Three-index conditions on a few orbitals: methyllithium (LiCH₃), (6e, 6o)

The model geometry is C3v, with these bond lengths in Å: Li–C 1.98; each C–H 1.10. Angle: H1–C–H2 106°. H is the Coulomb Hamiltonian of 6 electrons in the 6 natural orbitals of a ¹A′ CASSCF/cc-pVDZ solution, with 3 inner orbitals (3 a′) kept full. This finite model is defined by its integrals in double precision, and its lower bounds say nothing about the continuum.

Orbitals (Cs labels; main atomic weights):
1 (a′): σ(C–H); H 1s 46%, C 2p 29%
2 (a′): σ(C–H1); C 2p 54%, H1 1s 31%
3 (a″): σ(C–H2, C–H3); C 2p 54%, H2/H3 1s 46%
4 (a′): σ*(C–H); H 1s 50%, C 2s 33%
5 (a′): σ*(C–H1); C 2p 40%, H1 1s 32%, non-valence 11%
6 (a″): σ*(C–H2, C–H3); H2/H3 1s 48%, C 2p 40%, non-valence 11%

The determinant Φ with occupations |222000⟩ lies at −47.0202 hartree. E is H's lowest singlet eigenvalue, in millihartree (mEh) from there, and −E will be called the correlation energy. On which orbitals must T1 and T2′ be imposed to mend the DQG lower bound?

Energy bounds are rounded outwards (lower ones down, upper ones up). The gaps and percentages that follow come from the printed numbers.

⟨H⟩ is linear in the one- and two-electron density matrices (the moments), so its minimum under conditions that every state obeys is a lower bound, here certified in interval arithmetic. The minimizing moments are called the optimum. With annihilators a, occupations n = a†a and their total N, ⟨B†B⟩ ≥ 0 for any linear combination B of monomials aa (D), a†a† (Q) or a†a (G). For aaa (T1) or a†aa (T2), the three-electron terms cancel in ⟨B†B + BB†⟩ ≥ 0. T2′ is ⟨B†B + CC†⟩ ≥ 0, where C is of type a†aa and B adds single annihilators to it. The moments are spin-invariant, and obey the sum rules ⟨X(N − 6)⟩ = ⟨XS_z⟩ = 0 for X = 1 or a†a.

Full CI (95 ¹A′ functions) gives a state Ψ with the leading weights |222000⟩ 0.971, |112110⟩ 0.0051, |121101⟩ 0.0051, |202020⟩ 0.0040, |220002⟩ 0.0040, |211011⟩ 0.0035 and occupations 1.982, 1.979, 1.979, 0.021, 0.019, 0.019. Ψ proves E ≤ −55.4238 and is numerically exact, so a lower bound's gap to that is its own slack. DQG gives E ≥ −58.66 in 0.1 s, a gap of 3.2362 mEh, or 5.8% of the correlation energy.

Restricted to k orbitals, T1 and T2′ are matrices with one row for each operator, or k(2k² − k + 1) spin-adapted rows. The DQG optimum, with (uncertified) occupations 1.980, 1.978, 1.978, 0.020, 0.022, 0.022, violates them by over 10⁻⁵ on 1 of the 15 pairs, 14 of the 20 triples and 15 of the 15 quadruples of orbitals. An eigenvalue is the least value of a condition's mean square over B with coefficients of norm 1. Each line below adds the conditions on one of the most violated sets to DQG, or on all sets of a size at once, as separate matrices.
orbitals | rows | lowest eigenvalue | E ≥ | DQG gap closed
{1,4} | 14 | −0.00033 | −58.66 | 0%
{1,2,5} | 48 | −0.0012 | −58.62 | 1.2%
{1,4,5} | 48 | −0.0011 | −58.63 | 0.9%
{1,4,6} | 48 | −0.0011 | −58.65 | 0.3%
{1,2,4,5} | 116 | −0.0030 | −57.63 | 32%
{1,3,4,6} | 116 | −0.0025 | −58.29 | 11%
{1,4,5,6} | 116 | −0.0015 | −58.59 | 2.2%
{1,3,4,5} | 116 | −0.0014 | −58.62 | 1.2%
all pairs | 210 | – | −58.66 | 0%
all triples | 960 | – | −58.54 | 3.7%
all quadruples | 1740 | – | −57.253 | 43%

Now grow the best of those quadruples, 1 [σ(C–H)], 2 [σ(C–H1)], 4 [σ*(C–H)] and 5 [σ*(C–H1)], by adding each time the orbital that exposes the lowest eigenvalue. The DQG optimum violates T1 on the set. Take B₁ = a₄↓a₄↑a₂↑ and B₂ = a₅↓a₅↑a₂↑ (braces are anticommutators).
rounded mean of | Ψ | DQG
{B₁†, B₁} = n₂↑n₄↑n₄↓ + (1−n₂↑)(1−n₄↑)(1−n₄↓) = 1 − n₂↑ − n₄↑ − n₄↓ + n₂↑n₄↑ + n₂↑n₄↓ + n₄↑n₄↓ | 0.0097 | 0.0091
{B₂†, B₂} = n₂↑n₅↑n₅↓ + (1−n₂↑)(1−n₅↑)(1−n₅↓) | 0.0018 | 0.0001
{B₁†, B₂} = [n₂↑ + (1−n₂↑)]a†₄↑a†₄↓a₅↓a₅↑ = a†₄↑a†₄↓a₅↓a₅↑ | 0.0030 | 0.0029
In the last column the cross term's size exceeds the Cauchy–Schwarz limit √(0.0091×0.0001) = 0.0010. For B = B₁ − 3B₂, ⟨B†B + BB†⟩ = 0.0091 + 9×0.0001 − 6×0.0029 = −0.0074, against 0.0079 in Ψ.
The DQG optimum violates T2′ on the set. Take B₁ = a†₁↓a₅↑a₄↑ and B₂ = a†₅↓a₄↑a₁↑.
rounded mean of | Ψ | DQG
{B₁†, B₁} = (1−n₁↓)n₄↑n₅↑ + n₁↓(1−n₄↑)(1−n₅↑) = n₁↓ − n₁↓n₄↑ − n₁↓n₅↑ + n₄↑n₅↑ | 0.9780 | 0.9808
{B₂†, B₂} = n₁↑n₄↑(1−n₅↓) + (1−n₁↑)(1−n₄↑)n₅↓ | 0.0029 | 0.0003
{B₁†, B₂} = [n₄↑ + (1−n₄↑)]a†₅↑a†₅↓a₁↓a₁↑ = a†₅↑a†₅↓a₁↓a₁↑ | −0.0173 | −0.0290
In the last column the cross term's size exceeds the Cauchy–Schwarz limit √(0.9808×0.0003) = 0.0172. For B = B₁ + 23B₂, ⟨B†B + BB†⟩ = 0.9808 + 529×0.0003 − 46×0.0290 = −0.1945, against 1.7163 in Ψ. With 116 rows on {1,2,4,5} (0.2 s), E ≥ −57.63: 32% of the DQG gap is closed.

Adding orbital 3 or 6 would expose an eigenvalue of −0.0011 or −0.0016, so 6 [σ*(C–H2, C–H3)] is next. The previous optimum violates T1 on the enlarged set. Take B₁ = a₆↓a₆↑a₁↑, B₂ = a₅↓a₄↑a₂↑ and B₃ = a₄↓a₄↑a₁↑, with {B₁†, B₂} = 0.
rounded mean of | Ψ | optimum
{B₁†, B₁} = n₁↑n₆↑n₆↓ + (1−n₁↑)(1−n₆↑)(1−n₆↓) = 1 − n₁↑ − n₆↑ − n₆↓ + n₁↑n₆↑ + n₁↑n₆↓ + n₆↑n₆↓ | 0.01003 | 0.01132
{B₂†, B₂} = n₂↑n₄↑n₅↓ + (1−n₂↑)(1−n₄↑)(1−n₅↓) | 0.00557 | 0.00564
{B₃†, B₃} = n₁↑n₄↑n₄↓ + (1−n₁↑)(1−n₄↑)(1−n₄↓) | 0.00233 | 0.00165
{B₁†, B₃} = [n₁↑ + (1−n₁↑)]a†₆↑a†₆↓a₄↓a₄↑ = a†₆↑a†₆↓a₄↓a₄↑ | 0.00298 | 0.00321
{B₂†, B₃} = [n₄↑ + (1−n₄↑)]a†₂↑a†₅↓a₄↓a₁↑ = a†₂↑a†₅↓a₄↓a₁↑ | −0.00203 | −0.00230
For B = B₁ − B₂ − 3B₃, the last column gives ⟨B†B + BB†⟩ = 0.01132 + 0.00564 + 9×0.00165 − 6×0.00321 − 6×0.00230 = −0.00125, against 0.00651 in Ψ.
The previous optimum violates T2′ on the enlarged set. Take B₁ = a†₄↓a₆↑a₁↑, B₂ = a†₆↓a₅↑a₂↑ and B₃ = a†₆↓a₄↑a₁↑, with {B₁†, B₂} = 0.
rounded mean of | Ψ | optimum
{B₁†, B₁} = n₁↑(1−n₄↓)n₆↑ + (1−n₁↑)n₄↓(1−n₆↑) = n₄↓ − n₁↑n₄↓ + n₁↑n₆↑ − n₄↓n₆↑ | 0.00961 | 0.00944
{B₂†, B₂} = n₂↑n₅↑(1−n₆↓) + (1−n₂↑)(1−n₅↑)n₆↓ | 0.00174 | 0.00241
{B₃†, B₃} = n₁↑n₄↑(1−n₆↓) + (1−n₁↑)(1−n₄↑)n₆↓ | 0.00295 | 0.00146
{B₁†, B₃} = −[n₁↑ + (1−n₁↑)]a†₆↑a†₆↓a₄↓a₄↑ = −a†₆↑a†₆↓a₄↓a₄↑ | −0.00298 | −0.00321
{B₂†, B₃} = [(1−n₆↓) + n₆↓]a†₂↑a†₅↑a₄↑a₁↑ = a†₂↑a†₅↑a₄↑a₁↑ | −0.00137 | −0.00150
For B = B₁ + 2B₂ + 3B₃, the last column gives ⟨B†B + BB†⟩ = 0.00944 + 4×0.00241 + 9×0.00146 − 6×0.00321 − 12×0.00150 = −0.00504, against 0.00880 in Ψ. With 230 rows on {1,2,4,5,6} (0.2 s), E ≥ −57.231: 44% of the DQG gap is closed.

Orbital 3 [σ(C–H2, C–H3)] comes last. The previous optimum violates T1 on the enlarged set. Take B₁ = a₄↑a₃↑a₁↓, B₂ = a₅↑a₃↑a₂↓ and B₃ = a₆↑a₃↓a₃↑.
rounded mean of | Ψ | optimum
{B₁†, B₁} = n₁↓n₃↑n₄↑ + (1−n₁↓)(1−n₃↑)(1−n₄↑) = 1 − n₁↓ − n₃↑ − n₄↑ + n₁↓n₃↑ + n₁↓n₄↑ + n₃↑n₄↑ | 0.0065 | 0.0061
{B₂†, B₂} = n₂↓n₃↑n₅↑ + (1−n₂↓)(1−n₃↑)(1−n₅↑) | 0.0051 | 0.0050
{B₃†, B₃} = n₃↑n₃↓n₆↑ + (1−n₃↑)(1−n₃↓)(1−n₆↑) | 0.0018 | 0.0013
{B₁†, B₂} = [n₃↑ + (1−n₃↑)]a†₁↓a†₄↑a₅↑a₂↓ = a†₁↓a†₄↑a₅↑a₂↓ | −0.0020 | −0.0022
{B₁†, B₃} = −[n₃↑ + (1−n₃↑)]a†₁↓a†₄↑a₆↑a₃↓ = −a†₁↓a†₄↑a₆↑a₃↓ | 0.0020 | 0.0024
{B₂†, B₃} = −[n₃↑ + (1−n₃↑)]a†₂↓a†₅↑a₆↑a₃↓ = −a†₂↓a†₅↑a₆↑a₃↓ | 0.0010 | 0.0016
For B = B₁ + B₂ − 2B₃, the last column gives ⟨B†B + BB†⟩ = 0.0061 + 0.0050 + 4×0.0013 − 2×0.0022 − 4×0.0024 − 4×0.0016 = −0.0041, against 0.0028 in Ψ.
The previous optimum violates T2′ on the enlarged set. Take B₁ = a†₃↓a₆↑a₂↑, B₂ = a†₃↓a₆↑a₁↑, B₃ = a†₁↓a₆↑a₃↑ and B₄ = a†₂↓a₆↑a₃↑.
rounded mean of | Ψ | optimum
{B₁†, B₁} = n₂↑(1−n₃↓)n₆↑ + (1−n₂↑)n₃↓(1−n₆↑) = n₃↓ − n₂↑n₃↓ + n₂↑n₆↑ − n₃↓n₆↑ | 0.01267 | 0.01259
{B₂†, B₂} = n₁↑(1−n₃↓)n₆↑ + (1−n₁↑)n₃↓(1−n₆↑) | 0.01033 | 0.01072
{B₃†, B₃} = (1−n₁↓)n₃↑n₆↑ + n₁↓(1−n₃↑)(1−n₆↑) | 0.00210 | 0.00179
{B₄†, B₄} = (1−n₂↓)n₃↑n₆↑ + n₂↓(1−n₃↑)(1−n₆↑) | 0.00218 | 0.00166
{B₁†, B₂} = [(1−n₃↓)n₆↑ − n₃↓(1−n₆↑)]a†₂↑a₁↑ = −(n₃↓ − n₆↑)a†₂↑a₁↑ | −0.00202 | −0.00148
{B₁†, B₃} = [n₆↑ + (1−n₆↑)]a†₁↓a†₂↑a₃↓a₃↑ = a†₁↓a†₂↑a₃↓a₃↑ | −0.00131 | −0.00134
{B₁†, B₄} = −[n₆↑ + (1−n₆↑)]a†₂↑a†₂↓a₃↓a₃↑ = −a†₂↑a†₂↓a₃↓a₃↑ | −0.00188 | −0.00197
{B₂†, B₃} = −[n₆↑ + (1−n₆↑)]a†₁↑a†₁↓a₃↓a₃↑ = −a†₁↑a†₁↓a₃↓a₃↑ | −0.00275 | −0.00370
{B₂†, B₄} = −[n₆↑ + (1−n₆↑)]a†₁↑a†₂↓a₃↓a₃↑ = −a†₁↑a†₂↓a₃↓a₃↑ | −0.00131 | −0.00134
{B₃†, B₄} = −[n₃↑n₆↑ − (1−n₃↑)(1−n₆↑)]a†₂↓a₁↓ = (1 − n₃↑ − n₆↑)a†₂↓a₁↓ | −0.00026 | −0.00026
For B = B₁ + B₂ + 3B₃ + 2B₄, the last column gives ⟨B†B + BB†⟩ = 0.01259 + 0.01072 + 9×0.00179 + 4×0.00166 − 2×0.00148 − 6×0.00134 − 4×0.00197 − 6×0.00370 − 4×0.00134 − 12×0.00026 = −0.00350, against 0.00634 in Ψ. With 402 rows on {1,2,3,4,5,6} (0.5 s), E ≥ −55.5085: 97% of the DQG gap is closed, and 0.0847 mEh (0.15% of the correlation energy) is left.

Leaving one orbital out loses part of the full gain, from DQG to T1 and T2′ on all orbitals:
orbital | occupation in Ψ | E ≥ | share of the full gain lost
1 [σ(C–H)] | 1.982 | −57.68 | 69%
2 [σ(C–H1)] | 1.979 | −57.309 | 57%
3 [σ(C–H2, C–H3)] | 1.979 | −57.231 | 55%
4 [σ*(C–H)] | 0.021 | −57.49 | 63%
5 [σ*(C–H1)] | 0.019 | −57.334 | 58%
6 [σ*(C–H2, C–H3)] | 0.019 | −57.309 | 57%